Inner projections for two anyons with statistics parameter 3/4 in a trap, with dipolar repulsion

Two anyons in a plane gain the phase exp(iπα), α = 3/4, on exchange, and their wavefunction vanishes at contact. They have H = ½(p₁² + p₂² + r₁² + r₂²) + V in oscillator units, with V = 3/r³ at distance r. E is the second level with relative angular momentum α and an unexcited centre of mass.

Bounds are rounded outwards (lower ones down, upper ones up). Gaps come from the printed numbers.

Write the state as f(r) times the free r^(3/4) exp(−r²/4). On f, H = 11/4 + K + V, and means ⟨…⟩ have the weight r^(5/2) exp(−r²/2). Here Krᵏ = k rᵏ − k(k + 3/2) rᵏ⁻², so Kr = −(5/2)/r + r, Kr² = −7 + 2r² and Kr³ = −(27/2)r + 3r³. Its levels are 0, 2, 4, 6, … ⟨Krᵏ⟩ = 0 and ⟨r⟩ = μ = √2 Γ(9/4)/Γ(7/4) ≈ 1.743416 give ⟨r⁻¹⟩ = (2/5)μ, ⟨r²⟩ = 7/2, ⟨r³⟩ = (9/2)μ, ⟨r⁴⟩ = 77/4, ⟨r⁵⟩ = (117/4)μ, ⟨r⁶⟩ = 1155/8, ⟨r⁷⟩ = (1989/8)μ, ⟨r⁸⟩ = 21945/16 and ⟨r⁹⟩ = (41769/16)μ.

Schwarz's inequality gives V ≥ |g⟩⟨g|/⟨g²/V⟩ for any g. Choosing g = (K − ε)f makes this weaker repulsion solvable: it lifts as many of K's levels above ε as the quadratic form G = ⟨fg⟩ + ⟨g²/V⟩ has negative directions. Try f = 1 − (2/7)r², with Kf = 2 − (4/7)r² and 1/V = r³/3:
⟨f²⟩ = ⟨1 − (4/7)r² + (4/49)r⁴⟩ = 1 − 2 + 11/7 = 4/7
⟨r³f²⟩ = ⟨r³ − (4/7)r⁵ + (4/49)r⁷⟩ = (9/2)μ − (117/7)μ + (1989/98)μ = (396/49)μ.
So G ≈ 4.6965(ε − 2)² − 0.57143(ε − 2), negative from 2.000 to 2.122. Hence E − 11/4 ≥ 2.121.

At ε = 2.953, one of two levels must be lifted:
f = 1 − 3.087r + 0.08876r² + 0.4292r³
g ≈ 7.7175/r − 3.57432 + 0.234711r − 0.0845883r² + 0.0201724r³ (used unrounded)
⟨fg⟩ ≈ −3.10471
⟨g²/V⟩ ≈ 3.10416.
G ≈ −0.00055 < 0, so E − 11/4 ≥ 2.953. Bazley's projection on 2, 3, 4, 8 and 16 of K's eigenfunctions gives 2.240, 2.511, 2.700, 2.917 and 2.9556.

Building f from the first n of 1, r, r², …, with Rayleigh–Ritz in the same, encloses E − 11/4. Gaps are relative to V's shift of this level, about 0.960.
n | lower | upper | gap | time
3 | 2.67 | 3.26 | 61% | 10 ms
4 | 2.953 | 2.973 | 2.1% | 10 ms
6 | 2.9572 | 2.9610 | 0.40% | 20 ms
8 | 2.95908 | 2.95972 | 0.067% | 30 ms
12 | 2.959607 | 2.959662 | 0.0057% | 50 ms
16 | 2.959611 | 2.959624 | 0.0014% | 0.10 s
24 | 2.95961722 | 2.95961755 | 3.4×10⁻⁵% | 0.24 s
So 5.70961722 ≤ E ≤ 5.70961755.